A one-dimensional complex A₂B with contact forces

The real line holds two bosons A of mass 3 and charge −1 and one particle B of mass 2 and charge 1. H = Σpᵢ²/2mᵢ + Σgᵢⱼδ(xᵢ − xⱼ) over three pairs (ħ = 1), with the charges' products g(AA) = 1 and g(AB) = −1. Is A₂B stable, and where is the bottom E of its spectrum?

Decimal bounds, including those on the margin of stability, are rounded outwards (lower ones down, upper ones up). Percentages come from the printed bounds.

A pair of reduced mass μ has the cusp exp(−κ|x|), with κ = −μg: κ(AA) = −1 × 3/2 = −3/2 and κ(AB) = 1 × 6/5 = 6/5. So AB is bound at −½ × 6/5 × 1 = −3/5.

Hall–Post: the internal kinetic energy is the sum of the pairs' relative ones with weights (mᵢ + mⱼ)/8, and each weight divides that pair's energy. Dropping the AA repulsion leaves E ≥ −2 × (3/5)/(5/8) = −48/25 = −1.9200.

Barta: E is at least the least Hψ/ψ of any positive ψ. The product ψ of the three cusps cancels every δ, and decays in each gap at the rate a = Σκ of the pairs spanning it. With vᵢ = −∂ᵢ ln ψ/mᵢ, the two orderings up to reflection have
ordering | a | v | Hψ/ψ = −Σ½mv²
AAB | −3/10, 12/5 | 1/10, −9/10, 6/5 | −3/200 − 243/200 − 36/25 = −267/100
ABA | −3/10, −3/10 | 1/10, 0, −1/10 | −3/200 − 3/200 = −3/100
The least value, in AAB, proves E ≥ −267/100 = −2.6700. The rate between A and AB is −3/10, so ψ is not normalizable and is no trial state.

The v need not be a gradient. Squaring ∂ᵢ + mᵢvᵢ proves E ≥ −max Σ½mv² whenever the separation speeds of two neighbours, before and after their exchange, add up to at least −2g: −2 for AA and 2 for AB. The optimum rounds to this, with v reversed and negated in mirror images.
ordering | v | Σ½mv²
AAB | 0, −0.55, 0.83 | 1.14265
ABA | −0.62, 0, 0.62 | 1.1532
In AAB, for instance, AA has 2 × (−0.55) = −1.1 and AB has 1.38 + 0.62 = 2 with ABA. Hence E ≥ −1.1532.

For an upper bound, let the rate in a gap depend freely on the two groups that it separates: a = 0.77 for A–AB and 2 for B–A₂.
ordering | probability | v | Σ½mv² | contacts Σga
AAB | 0.4350 | −77/300, −0.41, 1 | 1.351 | 0.77 − 2 = −1.23
ABA | 0.5650 | −77/300, 0, 77/300 | 0.1976 | −0.77 − 0.77 = −1.54
The unrounded entries give E ≤ −0.7057, and sums of 3, 8 and 24 such functions, with identical particles told apart and then symmetrized, give −0.7941, −0.8107 and −0.8145 (0.60 s).

Against E ≤ −0.8145, relative gaps are 136% for Hall–Post, 228% for Barta and 41% for the unrounded v, whose bound is −1.1459 (6 ms). Dropping the AA repulsion lowers that to −1.334. Uncertified, the optimum's multipliers (and the trial state) give probability 0.691 (0.516) to AAB and 0.309 (0.484) to ABA, while ⟨δ⟩ is under 0.01 (0.22) for AA and 1.15 (0.93) for AB.

Thresholds are −3/5 for A + AB and 0 for B + A₂. So A₂B is stable, by at least 0.2145 and at most 0.5459, against A + AB.